Is there a gap in a qubit chain with the moves 010 ↔ 100 and 011 ↔ 101?

Each site of an infinite chain has the states |0⟩, |1⟩, and H = Σhᵢ, where hᵢ acts on 3 consecutive sites as P₁ + P₂ + (1/2)P₃, with orthogonal projectors on
P₁: |010⟩ − |100⟩
P₂: |011⟩ − 3|101⟩
P₃: the span of |001⟩, |110⟩, |111⟩
Bound Δ, the infimum of the positive spectrum over all finite defects and domain walls between zero-energy states.

All bounds are rounded outwards (lower ones down, upper ones up). The percentage width comes from the printed bounds, as does the percentage after “at least”, which is rounded down.

The moves conserve the count N(1). Up to period 3, the repeating pattern on which no term acts is 0.

Upper bounds. H maps a finite defect in such patterns only to other shapes and positions of it, and any positive level among these is at least Δ (z is the Bloch phase per step, tried at ±1). A search of hundreds of defects for low levels gave this example:
- …000 1 000… only hops, in steps of 1. On it 2H = 3 − z − z⁻¹. At z = 1 this is 1/2.

On 4 sites, h₁+h₂ splits the strings on which it acts into connected classes:
0001: 1/2
0010 0100 1000: [[2,−1,0], [−1,2,−1], [0,−1,1]]/2, characteristic polynomial 8x³ − 20x² + 12x − 1, eigenvalues 0.0990, 0.777, 1.62
0011 0101 1001 (and 1 more with this spectrum): [[6,−3,0], [−3,14,−5], [0,−5,10]]/10, characteristic polynomial 10x³ − 30x² + 25x − 6, eigenvalues 0.430, 0.778, 1.79
0111 1011 1101: [[6,−3,0], [−3,10,−3], [0,−3,14]]/10, characteristic polynomial (x − 1)(50x² − 100x + 33), eigenvalues (10 − √34)/10, 1, (10 + √34)/10
1110 (and 1 more with this spectrum): 1

On 5 sites, h₁+h₂+h₃ has these lowest classes:
00001: 1/2
00010 00100 01000 10000: [[2,−1,0,0], [−1,3,−1,0], [0,−1,2,−1], [0,0,−1,1]]/2, characteristic polynomial 16x⁴ − 64x³ + 80x² − 34x + 3, eigenvalues 0.118, 0.653, 1.20, 2.03
00011 00101 01001 10001: [[6,−3,0,0], [−3,19,−5,0], [0,−5,15,−5], [0,0,−5,10]]/10, characteristic polynomial (2x − 1)(2x − 3)(20x² − 60x + 31), eigenvalues 1/2, (15 − √70)/10, 3/2, (15 + √70)/10
00110 01010 01100 10010 10100 11000: [[11,−3,0,0,0,0], [−3,19,−5,−5,0,0], [0,−5,11,0,−3,0], [0,−5,0,15,−5,0], [0,0,−3,−5,19,−5], [0,0,0,0,−5,10]]/10, characteristic polynomial 800x⁶ − 6800x⁵ + 22800x⁴ − 38540x³ + 34622x² − 15644x + 2765, eigenvalues 0.513, 0.852, 1.09, 1.31, …
00111 01011 01101 10011 10101 11001: [[11,−3,0,0,0,0], [−3,15,−3,−5,0,0], [0,−3,15,0,−3,0], [0,−5,0,11,−3,0], [0,0,−3,−3,23,−5], [0,0,0,0,−5,15]]/10, eigenvalues 0.594, 1.07, 1.26, 1.43, …
01111 10111 11011 11101: [[11,−3,0,0], [−3,15,−3,0], [0,−3,15,−3], [0,0,−3,19]]/10, characteristic polynomial 400x⁴ − 2400x³ + 5228x² − 4884x + 1647, eigenvalues 0.893, 1.25, 1.75, 2.11

A short certificate, checked exactly, is M = 0.05{h₁,h₂} + 0.95{h₂,h₃} + {h₁,h₃} + ΣᵢΣ_P aᵢ(P) g(P) Pᵢ ≥ 0, where h = Σg(P) P:
projector | g | a₁, a₂, a₃ | g − Σa
P₁ | 1 | 0.02, 1, −0.5 | 0.48
P₂ | 1 | 0.1, 0.8, −0.38 | 0.48
P₃ | 1/2 | −0.01, 0.02, 0.01 | 0.48
The anticommutators have total weight 1 at each distance up to 2, as in H², and farther terms commute and have products ≥ 0. So the translates of M add up to at most H² − 0.48H, and Δ ≥ 0.48.

Lower bounds. Let εₘ be the least nonzero level of m consecutive terms with open ends. Terms more than 2 apart commute, so their products are ≥ 0, and ‖h‖ ≤ 1. Squaring the block and adding its translates, as Knabe did, then gives Δ ≥ (mεₘ − 2²)/(m − 2), which no length below makes positive. More flexibly, a semidefinite program makes Σᵢⱼhᵢhⱼ/(m − |i − j|) − γΣhᵢ/m + Y⊗1 − 1⊗Y ≥ 0 on the block, where Y acts on the excited states of m − 1 terms, within each class of strings that they connect. Over all translates Y cancels and only distant products are missing, so H² ≥ γH and Δ ≥ γ.
m | largest matrix | εₘ ≥ | in the class of | unknowns in Y | γ | seconds
3 | 6 | 0.1179 | 00010 | 27 | 0.499999 | 0.04
4 | 10 | 0.1217 | 000010 | – | not run | <0.01
5 | 20 | 0.1224 | 0000010 | – | not run | 0.01
6 | 35 | 0.1225 | 00000010 | – | not run | 0.02
7 | 70 | 0.1225 | 000000010 | – | not run | 0.03
8 | 126 | 0.1225 | 0000000010 | – | not run | 0.07
9 | 252 | 0.1225 | 00000000010 | – | not run | 0.4

What mattered at m = 3. Each version of that inequality is limited by a worst block state (uncertified), whose products at distance 0, 1, … add up to about the best γ, in units of its energy. With Y = 0 it has 41, 57, 2% of its energy on successive terms, whereas Y forces equal shares.
version | % of its energy in the leading parts of h | products by distance | γ
Y = 0 | P₁: 75, P₃: 25 | 0.875, −1.167, 0.184 | none
full | P₃: 100 | 0.500, ≈0, ≈0 | 0.499999

So 0.499999 ≤ Δ ≤ 1/2, a width of under 0.001% of the upper bound. The level ε₉ ≤ 0.1226, with 40, 49, 9, 2, <1, <1, ≈0, ≈0, ≈0% of its energy on successive terms, lies at least 75% below Δ: the ends put it inside the bulk gap.